Sobolev-type inequalities for a three-term power-law potential in three dimensions

(a) A particle in three dimensions has H = −∇² + V with V = 2r⁴ + r³/2 − 1/r (ħ²/2m = 1). E₀ is its lowest energy with angular momentum ℓ = 2. Bound E₀ from below by integrals over the classically allowed region.
(b) As in (a), with V = 4r⁴ + r³/2 − 1/r.

Bounds are rounded outwards (lower ones down, upper ones up), and integrals are rounded up. Gaps and percentages come from the rounded numbers as printed.

(a) Writing ψ = r²Yf(r), with Y a spherical harmonic, makes f a radial function in 7 dimensions, with ∇²f = f″ + 6f′/r and weight r⁶.

On the line, a well −v binds with energy at most κ², where κ^(2p − 1) = Cₚ∫vᵖ, C₁ = 1/2, C₂ = 3/16 and C₃ = 5/36 (Keller's sharp form of Sobolev's inequality). In the variable ln r, H ≥ μ says that the well r²(μ − V) binds with κ ≤ 5/2. V increases, so for μ = V(R) it is enough that Cₚ∫r^(2p − 1)(μ − V)ᵖ dr over (0, R) is at most (5/2)^(2p − 1).

With r = Rs, μ − V = a(1 − s⁴) + b(1 − s³) + k(1/s − 1), where a = 2R⁴, b = R³/2 and k = 1/R. Let Iₚ = ∫r^(2p − 1)(μ − V)ᵖ over (0, R).

I₁ = R²(a/3 + 3b/10 + k/2) = 2R⁶/3 + 3R⁵/20 + R/2. At R = 1.3, with each term rounded up, that is at most 3.218 + 0.557 + 0.65 = 4.425, within the allowed 5, so E₀ ≥ 2·1.3⁴ + (1/2)·1.3³ − 1/1.3 > 6.041.

I₂ = R⁴(a²/12 + 45ab/308 + 11ak/84 + 9b²/140 + 5bk/42 + k²/12) = R¹²/3 + 45R¹¹/308 + 9R¹⁰/560 + 11R⁷/42 + 5R⁶/84 + R²/12. At R = 1.535, with each term rounded up, that is at most 57.04 + 16.29 + 1.17 + 5.26 + 0.78 + 0.2 = 80.74, within the allowed 250/3, so E₀ ≥ 2·1.535⁴ + (1/2)·1.535³ − 1/1.535 > 12.260.

I₃ = R⁶(8a³/315 + 1532a²b/23205 + 68a²k/1365 + 179ab²/3120 + 23abk/260 + ak²/24 + b³/60 + 13b²k/330 + 4bk²/105 + k³/60) = 64R¹⁸/315 + 3064R¹⁷/23205 + 179R¹⁶/6240 + R¹⁵/480 + 272R¹³/1365 + 23R¹²/260 + 13R¹¹/1320 + R⁸/12 + 2R⁷/105 + R³/60. At R = 1.525, with each term rounded up, that is at most 404.4 + 172.4 + 24.6 + 1.2 + 48.1 + 14 + 1.1 + 2.5 + 0.4 + 0.1 = 668.8, within the allowed 5625/8, so E₀ ≥ 2·1.525⁴ + (1/2)·1.525³ − 1/1.525 > 11.934.

Upper bound. The mean energy of any trial state is at least E₀. The state f = e^(−a²r²/2) has ⟨rⁿ⁺²⟩/⟨rⁿ⟩ = (n + 7)/(2a²) and ⟨r⟩ = 16/(5√π·a), and kinetic energy 7a²/2. So ⟨H⟩ = 7a²/2 + 63/(2a⁴) + 32/(5√π·a³) − 16a/(15√π), which has a minimum near a = 1.67, and a = 5/3 gives E₀ ≤ 175/18 + 5103/1250 + 864/(625√π) − 16/(9√π) < 13.582.

So 12.260 ≤ E₀ ≤ 13.582, a gap of 14% of the kinetic energy (9.70). Numerically (uncertified) E₀ ≈ 13.5105. On the same scale the lower bounds 6.041, 12.260 and 11.934 miss it by 77%, 13% and 16%, and the upper by 0.74%.

(b) With r = Rs, μ − V = a(1 − s⁴) + b(1 − s³) + k(1/s − 1), where a = 4R⁴, b = R³/2 and k = 1/R.

I₁ = R²(a/3 + 3b/10 + k/2) = 4R⁶/3 + 3R⁵/20 + R/2. At R = 1.2, with each term rounded up, that is at most 3.982 + 0.374 + 0.6 = 4.956, within the allowed 5, so E₀ ≥ 4·1.2⁴ + (1/2)·1.2³ − 1/1.2 = 31219/3750 > 8.32.

I₂ = R⁴(a²/12 + 45ab/308 + 11ak/84 + 9b²/140 + 5bk/42 + k²/12) = 4R¹²/3 + 45R¹¹/154 + 9R¹⁰/560 + 11R⁷/21 + 5R⁶/84 + R²/12. At R = 1.385, with each term rounded up, that is at most 66.43 + 10.52 + 0.42 + 5.13 + 0.43 + 0.16 = 83.09, within the allowed 250/3, so E₀ ≥ 4·1.385⁴ + (1/2)·1.385³ − 1/1.385 > 15.32.

I₃ = R⁶(8a³/315 + 1532a²b/23205 + 68a²k/1365 + 179ab²/3120 + 23abk/260 + ak²/24 + b³/60 + 13b²k/330 + 4bk²/105 + k³/60) = 512R¹⁸/315 + 12256R¹⁷/23205 + 179R¹⁶/3120 + R¹⁵/480 + 1088R¹³/1365 + 23R¹²/130 + 13R¹¹/1320 + R⁸/6 + 2R⁷/105 + R³/60. At R = 1.375, with each term rounded up, that is at most 501.7 + 118.6 + 9.4 + 0.3 + 50.1 + 8.1 + 0.4 + 2.2 + 0.2 + 0.1 = 691.1, within the allowed 5625/8, so E₀ ≥ 4·1.375⁴ + (1/2)·1.375³ − 1/1.375 = 41875/2816 > 14.87.

Upper bound. The state f = e^(−a²r²/2) has ⟨rⁿ⁺²⟩/⟨rⁿ⟩ = (n + 7)/(2a²) and ⟨r⟩ = 16/(5√π·a), and kinetic energy 7a²/2. So ⟨H⟩ = 7a²/2 + 63/a⁴ + 32/(5√π·a³) − 16a/(15√π), which has a minimum near a = 1.86, and a = 11/6 gives E₀ ≤ 847/72 + 81648/14641 + 6912/(6655√π) − 88/(45√π) < 16.83.

So 15.32 ≤ E₀ ≤ 16.83, a gap of 13% of the kinetic energy (12.0). Numerically (uncertified) E₀ ≈ 16.719. On the same scale the lower bounds 8.32, 15.32 and 14.87 miss it by 70%, 12% and 15%, and the upper by 0.93%.